Stretching zero-point energy of chlorogermane

Consider the 4 bonds of chlorogermane (SMILES [Cl][GeH3]), leaving out all other motion: 1 is Ge–Cl (2.181 Å, a = 1.43 Å⁻¹); 2, 3 and 4 are Ge–H (1.538 Å, a = 1.45 Å⁻¹). With Δrᵢ a bond's extension and aᵢ its Morse parameter, let xᵢ = aᵢΔrᵢ ∈ ℝ, pᵢ = −i∂/∂xᵢ and yᵢ = 1 − exp(−xᵢ). Wilson's kinetic matrix and B3LYP/def2-SVP force constants, rounded and without couplings under 0.4%, give symmetric matrices g and f. In cm⁻¹, H = p·gp + y·fy, with

p·gp = 1.45p₁² + 35.6(p₂² + p₃² + p₄²) − 0.29(p₁p₂ + p₁p₃ + p₁p₄) − 0.35(p₂p₃ + p₂p₄ + p₃p₄),
y·fy = 31000y₁² + 32600(y₂² + y₃² + y₄²) + 850(y₁y₂ + y₁y₃ + y₁y₄).

Bound its lowest eigenvalue E. All claims are about this model, not about experiment.

Bounds, including any figure marked "at least", are rounded outwards (lower ones down, upper ones up); within lower bounds, ε and d·η/2 are rounded up, and the bonds' energies down, while the full N is shrunk slightly. The percentages below come from the printed numbers.

Uncoupled, each bond would be a Morse oscillator with energy √(gᵢᵢfᵢᵢ) − gᵢᵢ/4, in all 211.6517 + 3·1068.3929 = 3416.8304. Since |2gᵢⱼpᵢpⱼ| ≤ ε(gᵢᵢpᵢ² + gⱼⱼpⱼ²) for ε = |gᵢⱼ|/√(gᵢᵢgⱼⱼ), and likewise for f, paying for the cross terms leaves the shares (0.937, 0.969, 0.969, 0.969) of the gᵢᵢ and (0.958, 0.986, 0.986, 0.986) of the fᵢᵢ. So E ≥ 200.53 + 3·1044.38 = 3333.67, and with one quantum in bond 1 the next level is at least 3732.69.

Completing a square with any vector field F(x) gives p·gp ≥ div F − F·g⁻¹F. Take F = N(y − η) for a matrix N with diagonal d, so that div F = Σdᵢ(1 − yᵢ), and put η = f⁻¹d/2. What remains is a quadratic form, and

E ≥ tr N − d·η/2 whenever f − Nᵀg⁻¹N ⪰ 0.

For N = diag(207, 1069.8, 1069.8, 1069.8) that matrix has the pivots 1410, 408, 308, 12.4, and E ≥ 3416.4 − 26.55. The choice N = √(gf) makes the matrix vanish. Its trace is half the sum of the harmonic frequencies 423.7, 2143.7, 2159.9, 2159.9, which before their rounding is at least 3443.57258. It has d = (211.76, 1077.27, 1077.27, 1077.27) and η = (0.00274, 0.0165, 0.0165, 0.0165), whose unrounded values give d·η/2 ≤ 26.93104. A rounded version that passes the test exactly is N = [211.76, −3.2, −3.2, −3.2; 8.17, 1077.26, −2.67, −2.67; 8.17, −2.67, 1077.26, −2.67; 8.17, −2.67, −2.67, 1077.26], which gives 3416.609.

From above, take the product of exp(−bᵢ(1 − mᵢ)xᵢ + bᵢyᵢ), with b = (146.2, 30.26, 30.26, 30.26) and means ⟨y⟩ = m = (0.00274, 0.0165, 0.0165, 0.0165). Its energy is 1694.926 (kinetic) + 1695.059 (variances) + 26.974 (m·fm). Ritz's method multiplies it by polynomials in y. Each distance below is to the best opposite bound, 3416.642178 or 3416.642180, relative to the anharmonic correction 26.93104.

method | bound | distance | time
N diagonal | ≥ 3389.85 | 99% | 40 ms
N full (16 entries) | ≥ 3416.64154 | 0.0024% | 9 ms
degree 0 (1 function) | ≤ 3416.97 | 1.2% | 30 ms
degree 2 (15 functions) | ≤ 3416.6463 | 0.015% | 30 ms
degree 4 (70 functions) | ≤ 3416.642187 | 3.3×10⁻⁵% | 30 ms
degree 6 (210 functions) | ≤ 3416.642180 | 7.4×10⁻⁶% | 70 ms

Temple's inequality, with the variance 0.0003142 at degree 6 and the next level's bound 3732.69, gives E ≥ 3416.642178. That beats the full N. So 3416.642178 ≤ E ≤ 3416.642180 for chlorogermane, and the uncoupled value is too high by at least 0.18.

Forcing some entries of N to zero, and maximizing its trace again, shows what the 2 kinds of pair with the largest |NᵢⱼNⱼᵢ| are worth; the loss is the fall in the lower bound. Couplings are relative to the geometric mean of the diagonal, and the correlation of the y's is the Ritz state's.

pairs | bonds | in g | in f | correlation | loss
(1,2) (1,3) (1,4) | Ge–Cl, Ge–H | −0.020 | 0.013 | −0.013 | 5.9
(2,3) (2,4) (3,4) | Ge–H, Ge–H | −0.005 | 0 | −0.002 | 16

For other masses, recalculate the full N, and the Ritz value at degree 6 with b and m adapted to the new g. A deuteron on bond 2 makes g₂₂ = 18.03 and 3110.3429 ≤ E ≤ 3110.3437.

Gaps and ratios use the printed bounds unless stated. Intermediate decimals and uncertified values are each rounded from full precision. The final lower bound is from Temple's inequality. The rounded N that is printed proves less.